Anticommutation bounds for the Kitaev–Heisenberg model on a 12-site fragment of the honeycomb lattice

With Pauli matrices X, Y, Z on 12 sites, H is the sum of
−3XᵢXⱼ − YᵢYⱼ − ZᵢZⱼ on i–j = 2–4, 3–5, 6–9, 10–12
−XᵢXⱼ − 3YᵢYⱼ − ZᵢZⱼ on i–j = 4–5, 6–7, 9–11
−XᵢXⱼ − YᵢYⱼ − 3ZᵢZⱼ on i–j = 1–3, 5–6, 7–10, 8–9, 11–12
Bound its lowest eigenvalue E₀.

Bounds, including those on the stars' eigenvalues, are rounded outwards (lower ones down, upper ones up). Percentages come from the printed bounds.

The 36 terms alone give E₀ ≥ −12×3 − 24×1 = −60. If strings P anticommute in pairs, (Σ cP)² = Σ c². Split H into such groups, and add up their minima:
  −3X₂X₄ − Z₄Z₅ ≥ −√10
  −3X₃X₅ − 3Y₄Y₅ − 3Z₅Z₆ ≥ −√27
  −Y₃Y₅ − 3Z₁Z₃ ≥ −√10
  −Z₃Z₅ − X₄X₅ − Y₅Y₆ ≥ −√3
  −3X₆X₉ − 3Y₉Y₁₁ − 3Z₈Z₉ ≥ −√27
  −Y₆Y₉ − Z₆Z₇ − X₅X₆ ≥ −√3
  −Z₆Z₉ − X₉X₁₁ − Y₈Y₉ ≥ −√3
  −3X₁₀X₁₂ − 3Z₁₁Z₁₂ ≥ −√18
  −Y₁₀Y₁₂ − X₁₁X₁₂ ≥ −√2
  −Z₁₀Z₁₂ − Y₁₁Y₁₂ ≥ −√2
  −X₆X₇ − Y₇Y₁₀ ≥ −√2
  −3Y₆Y₇ − 3Z₇Z₁₀ ≥ −√18
  −Z₉Z₁₁ − X₈X₉ ≥ −√2
  the 5 terms left, one by one, ≥ −5
So E₀ ≥ −2×√10 − 5×1 − 2×√27 − 3×√3 − 2×√18 − 4×√2 ≥ −41.056.

Halving some terms between two groups does better:
  −3X₂X₄ − 1.5Y₄Y₅ ≥ −√11.25
  −Y₂Y₄ − 0.5X₄X₅ ≥ −√1.25
  −Z₂Z₄ − 0.5X₄X₅ ≥ −√1.25
  −1.5X₃X₅ − 1.5Y₄Y₅ − 1.5Z₅Z₆ ≥ −√6.75
  −1.5X₃X₅ − 3Z₁Z₃ ≥ −√11.25
  −Y₃Y₅ − Z₄Z₅ − X₅X₆ ≥ −√3
  −0.5Z₃Z₅ − X₁X₃ ≥ −√1.25
  −0.5Z₃Z₅ − Y₁Y₃ ≥ −√1.25
  −1.5X₆X₉ − 1.5Y₆Y₇ − 1.5Z₅Z₆ ≥ −√6.75
  −1.5X₆X₉ − 3Y₉Y₁₁ − 3Z₈Z₉ ≥ −4.5
  −Y₆Y₉ − Z₉Z₁₁ − X₈X₉ ≥ −√3
  −0.5Z₆Z₉ − X₆X₇ − Y₅Y₆ ≥ −1.5
  −0.5Z₆Z₉ − X₉X₁₁ − Y₈Y₉ ≥ −1.5
  −3X₁₀X₁₂ − 3Z₁₁Z₁₂ ≥ −√18
  −Y₁₀Y₁₂ − 1.5Z₇Z₁₀ ≥ −√3.25
  −0.5Z₁₀Z₁₂ − X₁₁X₁₂ ≥ −√1.25
  −0.5Z₁₀Z₁₂ − Y₁₁Y₁₂ ≥ −√1.25
  −1.5Y₆Y₇ − 1.5Z₇Z₁₀ ≥ −√4.5
  −0.5Z₆Z₇ − X₇X₁₀ ≥ −√1.25
  −0.5Z₆Z₇ − Y₇Y₁₀ ≥ −√1.25
So E₀ ≥ −2×√11.25 − 8×√1.25 − 2×√6.75 − 2×√3 − 4.5 − 2×1.5 − √18 − √3.25 − √4.5 ≥ −39.980.

Or split H into stars, each with half of each of one site's bonds. Their lowest eigenvalues are at least −1.501 for {1,2,8}, −2.373 for {3,4,7,10,11,12} and −3.062 for {5,6,9}, so E₀ ≥ −27.927.

From above, take a stabilizer state with X₂X₄ = X₃X₅ = X₆X₉ = X₁₀X₁₂ = X₄X₅ = X₆X₇ = X₉X₁₁ = X₁X₃ = X₅X₆ = X₇X₁₀ = X₈X₉ = +1. Then X₁₁X₁₂ = X₆X₉·X₁₀X₁₂·X₆X₇·X₉X₁₁·X₇X₁₀ = +1. The other 24 terms average 0, as each anticommutes with one of these (Y₂Y₄ with X₄X₅, Z₂Z₄ with X₄X₅, Y₃Y₅ with X₄X₅, Z₃Z₅ with X₄X₅, Y₆Y₉ with X₆X₇, Z₆Z₉ with X₆X₇, Y₁₀Y₁₂ with X₇X₁₀, Z₁₀Z₁₂ with X₇X₁₀, …). So E₀ ≤ −4×3 − 8×1 = −20.

A Lanczos vector on 4096 states certifies E₀ ≤ −25.44041. Relative to that upper bound, the groups are 57% off, the stars 9.8% and the stabilizer state 21%. A moment bound minimizes ⟨H⟩ requiring only ⟨O†O⟩ ≥ 0, for O in the span of 1 and:
  the 36 single Paulis (198 moments after symmetry): no gain over −60
  the 36 terms, knowing only which anticommute (Lovász): E₀ ≥ −39.653, 56% off
  the terms, with their true products (540 moments, 0.1 s): E₀ ≥ −27.035, 6.3% off
  + all strings on a site or bond (1269 moments, 0.8 s): E₀ ≥ −26.101, 2.6% off
  + products of touching terms (4950 moments, 30 s): E₀ ≥ −25.491, 0.20% off

Uncertified means of each type of term:
term | Lovász | last relaxation | a ground state
XX on 2–4, 3–5, 6–9, … | 0.606 | 0.476 | 0.463
YY on 2–4, 3–5, 6–9, … | 0.606 | 0.007 | 0.023
ZZ on 2–4, 3–5, 6–9, … | 0.606 | 0.463 | 0.465
XX on 4–5, 6–7, 9–11 | 0.588 | −0.118 | −0.131
YY on 4–5, 6–7, 9–11 | 0.588 | 0.366 | 0.353
ZZ on 4–5, 6–7, 9–11 | 0.588 | 0.621 | 0.644
XX on 1–3, 5–6, 7–10, … | 0.749 | 0.086 | 0.067
YY on 1–3, 5–6, 7–10, … | 0.749 | −0.017 | −0.017
ZZ on 1–3, 5–6, 7–10, … | 0.749 | 0.851 | 0.865